Six pairs in 12 random-matrix levels, with a coupling of finite range in energy

A grain has 12 twofold levels at ε₁, …, ε₁₂ = 0, 0.5, 1.9, 2.4, 3.2, 5.6, 6.3, 7.8, 8.1, 9.3, 10.6, 11. With b_i† creating a pair in level i and n_i = b_i†b_i = 0 or 1, H = Σ 2ε_i n_i − Σ G_ij b_i†b_j, where G_ij = 1.6 for |i − j| ≤ 3 and 0 beyond. Bound the lowest energy E of 12 electrons that are all paired (924 states).

Bounds are rounded outwards (lower ones down, upper ones up). Gaps come from the printed numbers.

The best single filling of six levels gives E ≤ 27.2 − 9.6 = 17.6. Second-order perturbation theory lowers that by 1.6²/1.4 + 1.6²/4.4 + 1.6²/5 + 1.6²/6.2 + … (6 terms) ≈ 3.942, to 13.658, which the bounds below show to be over E. ⟨H⟩ is linear in the positive matrix P_ij = ⟨b_i†b_j⟩ of trace 6, and a single pair's energies are ≥ −5.28, −0.16, 1.53, 3.90, …, so E ≥ 6·(−5.28) = −31.68. Yang's cap of 6·7/12 = 7/2 on P's eigenvalues gives E ≥ (7/2)·(−5.28) + (5/2)·(−0.16) ≥ −18.88.

Projected BCS gives E ≤ 10.976 and diagonalization gives E ≤ 10.774, a gain of 6.826 on the single filling, and gaps are shares of that. Minimizing ⟨H⟩ under more and more conditions that every state obeys (⪰ 0 marks a Gram matrix) gives lower bounds:
(1) P ⪰ 0, ⟨n_i⟩ ≤ 1 and Σ⟨n_i⟩ = 6 (78 moments, 30 ms): E ≥ −25.752, gap 535%. This optimum has |P(1,2)| = 1.00, above √((1 − ⟨n₁⟩)(1 − ⟨n₂⟩)) = √((1 − 1.00)(1 − 1.00)), which (2) forbids.
(2) Holes, ⟨b_i b_j†⟩ ⪰ 0 (78 moments, 30 ms): E ≥ 3.262, gap 110%.
(3) Positive density matrices for all 66 sets of two levels (144 moments, 0.2 s): E ≥ 3.262, no gain to these digits.
(4) ⟨n_i n_j⟩ ⪰ 0 and Σ_j ⟨n_i n_j⟩ = 6⟨n_i⟩ (144 moments, 0.2 s): E ≥ 9.785, gap 14%. This optimum violates (5), with the eigenvalue −0.086 at k = 5.
(5) The 24 matrices ⟨m b_i†b_j + (1 − m) b_j b_i†⟩ ⪰ 0, with m = n_k or 1 − n_k and i, j ≠ k (144 moments, 0.3 s): E ≥ 9.842, gap 14%.
(6) Both halves of (5) separately, with Σ_(k≠i,j) ⟨n_k b_i†b_j⟩ = 5 P_ij for i ≠ j (804 moments, 0.8 s): E ≥ 9.962, gap 12%.
At (5), dropping (2) gives 9.575, (3) gives 4.554 and (4) gives 8.526.

Some of the moments at some of these optima (uncertified), beside the trial states':
optimum | (1) | (2) | (4) | (6) | projected BCS | diagonalization
⟨n₁⟩ | 1.00 | 0.94 | 0.97 | 0.98 | 0.99 | 0.99
⟨n₃⟩ | 1.00 | 0.65 | 0.84 | 0.85 | 0.92 | 0.91
⟨n₄⟩ | 1.00 | 0.50 | 0.77 | 0.78 | 0.85 | 0.84
⟨n₅⟩ | 1.00 | 0.50 | 0.70 | 0.71 | 0.76 | 0.76
⟨n₆⟩ | 0.55 | 0.50 | 0.45 | 0.46 | 0.49 | 0.48
⟨n₇⟩ | 0.28 | 0.50 | 0.44 | 0.44 | 0.42 | 0.42
⟨n₈⟩ | 0.10 | 0.50 | 0.32 | 0.31 | 0.26 | 0.27
⟨n₉⟩ | 0.04 | 0.50 | 0.30 | 0.29 | 0.20 | 0.22
⟨n₁₀⟩ | 0.01 | 0.34 | 0.16 | 0.15 | 0.09 | 0.10
⟨n₁₂⟩ | 0.001 | 0.06 | 0.03 | 0.03 | 0.01 | 0.02
P(6,1) | 0.74 | 0.17 | 0.10 | 0.10 | 0.06 | 0.06
P(6,5) | 0.74 | 0.50 | 0.34 | 0.32 | 0.26 | 0.26
P(6,7) | 0.40 | 0.50 | 0.22 | 0.24 | 0.31 | 0.29
P(6,8) | 0.24 | 0.50 | 0.28 | 0.25 | 0.27 | 0.26
P(6,12) | 0.02 | 0.17 | 0.06 | 0.06 | 0.07 | 0.07
P's top eigenvalue | 6.00 | 4.13 | 2.11 | 2.17 | 2.00 | 2.00

So E is 9.962 to 10.774, with the lower bound from step (6), whose own certificate isn't printed. Other sectors are bounded by separate runs of step (6) and of the trial states. With levels 6 and 7 blocked by single electrons (energy 5.6 + 6.3) and five pairs in the rest, the total is 19.542 to 19.545. Breaking that pair changes the energy by 8.768 to 9.583, against 0.7 without interaction. With levels 5 and 7 blocked by single electrons (energy 3.2 + 6.3) and five pairs in the rest, the total is 20.313 to 20.369. Breaking that pair changes the energy by 9.539 to 10.407, against 3.1 without interaction.